Bounds on ⟨1/r₁₂⟩ and ⟨1/r₂⟩ in the lowest P° state of charges −1, −1, +2 with masses 4, 1, ∞

Particles 1, 2 and 3 have charges −1, −1, +2 and masses 4, 1, ∞, and move in continuous space. With ħ = 1,
H = p₁²/8 + p₂²/2 − 2/r₁ − 2/r₂ + 1/r₁₂,
where r₁ and r₂ are measured from particle 3.
The P° sector has L = 1 and odd parity. Enclose ⟨1/r₁₂⟩ and ⟨1/r₂⟩ in the lowest P° state of the exact problem.

Bounds and intervals are rounded outwards (lower ends down, upper ends up). Percentages come from the printed bounds.

Let E(h) be the sector's lowest level for H + hO. The exact state of H is a trial function for it, so E(h) ≤ E(0) + h⟨O⟩, and for h > 0
(E(h) − E(0))/h ≤ ⟨O⟩ ≤ (E(0) − E(−h))/h.
Both sides need lower bounds on E(±h), but only an upper bound on E(0), which Rayleigh–Ritz gives. The lower bounds are Temple's E ≥ ⟨H⟩ − σ²/(ρ − ⟨H⟩), with σ² the variance of Lehmann's optimal function. The number ρ bounds the second level of H ± hO from below. It comes from a comparison atom with a fixed centre, by Bazley's projection, which replaces 1/r₁₂ by the inverse of the matrix of r₁₂ on a few hydrogenic states. If each energy is enclosed to within δ, then for small h the interval's width is about |E″|h + 2δ/h, and the two errors balance at h = √(2δ/|E″|).

O = 1/r₁₂ in the P° state. The functions are
ψ = [w₂P(Ω) + w₁P(Ω − 2)] exp(−8r₁ − 0.85r₂) + [w₂P(Ω − 2) + w₁P(Ω − 3)] exp(−8r₁ − 2.6r₂) + [w₂P(Ω − 1) + w₁P(Ω − 2)] exp(−9.2r₁ − 9.2r₂),
where wⱼ = xⱼ + iyⱼ, and each P(n) is any polynomial of degree n in r₁, r₂, r₁₂ (absent for n < 0).
h | ⟨O⟩ at Ω = 2 (17 terms, 0.2 s) | ⟨O⟩ at Ω = 3 (43 terms, 0.7 s) | ⟨O⟩ at Ω = 5 (161 terms, 9 s)
0.1 | [0.15, 0.32] | [0.230, 0.269] | [0.237, 0.263]
0.03 | [0.03, 0.44] | [0.226, 0.273] | [0.2462, 0.2540]
0.01 | [−0.4, 0.9] | [0.19, 0.31] | [0.2486, 0.2516]
0.003 | [−1.8, 2.3] | [0.05, 0.45] | [0.2490, 0.2513]
0.001 | [−6, 7] | [−0.4, 0.9] | [0.2478, 0.2525]
0.0003 | [−20, 20] | [−1.7, 2.2] | [0.242, 0.258]
At h = −0.003, H + hO = 0.125p₁² + 0.5p₂² − 2/r₁ − 2/r₂ + 0.997/r₁₂. Without the repulsion its second level is 1s3p at −8.22222, and projecting on 8 states gives −8.05688, which rounds down to ρ = −8.0569. The last column's entry at h = 0.003 comes from E(−0.003) ≥ −8.12581785, E(0) ≤ −8.12506418 and E(0.003) ≥ −8.12431712, and the others likewise from bounds that aren't shown. The Ritz functions themselves give ⟨O⟩ = 0.2592, 0.2513 and 0.2501, uncertified. Second differences of Ritz values give |E″| ≈ 0.25, so the balance predicts h ≈ 0.068 at Ω = 3 (δ = 5.8e-4) and h ≈ 0.0042 at Ω = 5 (δ = 2.2e-6), and is quoted only where it fits the table.

O = 1/r₂ in the P° state.
h | ⟨O⟩ at Ω = 2 (17 terms, 0.2 s) | ⟨O⟩ at Ω = 3 (43 terms, 0.8 s) | ⟨O⟩ at Ω = 5 (161 terms, 10 s)
0.1 | [0.16, 0.32] | [0.231, 0.270] | [0.237, 0.263]
0.03 | [0.03, 0.45] | [0.226, 0.274] | [0.2464, 0.2541]
0.01 | [−0.4, 0.9] | [0.19, 0.31] | [0.2487, 0.2518]
0.003 | [−1.8, 2.3] | [0.05, 0.45] | [0.2491, 0.2514]
0.001 | [−6, 7] | [−0.4, 0.9] | [0.2479, 0.2526]
0.0003 | [−20, 20] | [−1.7, 2.2] | [0.242, 0.258]
At h = −0.003, H + hO = 0.125p₁² + 0.5p₂² − 2/r₁ − 2.003/r₂ + 1/r₁₂. Without the repulsion its second level is 1s3p at −8.22289, and projecting on 8 states gives −8.05688, which rounds down to ρ = −8.0569. The last column's entry at h = 0.003 comes from E(−0.003) ≥ −8.12581822, E(0) ≤ −8.12506418 and E(0.003) ≥ −8.12431676, and the others likewise from bounds that aren't shown. The Ritz functions themselves give ⟨O⟩ = 0.2593, 0.2514 and 0.2503, uncertified. Second differences of Ritz values give |E″| ≈ 0.25, so the balance predicts h ≈ 0.068 at Ω = 3 (δ = 5.8e-4) and h ≈ 0.0042 at Ω = 5 (δ = 2.2e-6), and is quoted only where it fits the table.

What follows, from the best two ends in each table.
0.2490 ≤ ⟨1/r₁₂⟩ ≤ 0.2513, a width of 0.92% of its midpoint. By Jensen's inequality ⟨r₁₂⟩ ≥ 3.97.
0.2491 ≤ ⟨1/r₂⟩ ≤ 0.2514, a width of 0.92% of its midpoint. By Jensen's inequality ⟨r₂⟩ ≥ 3.97.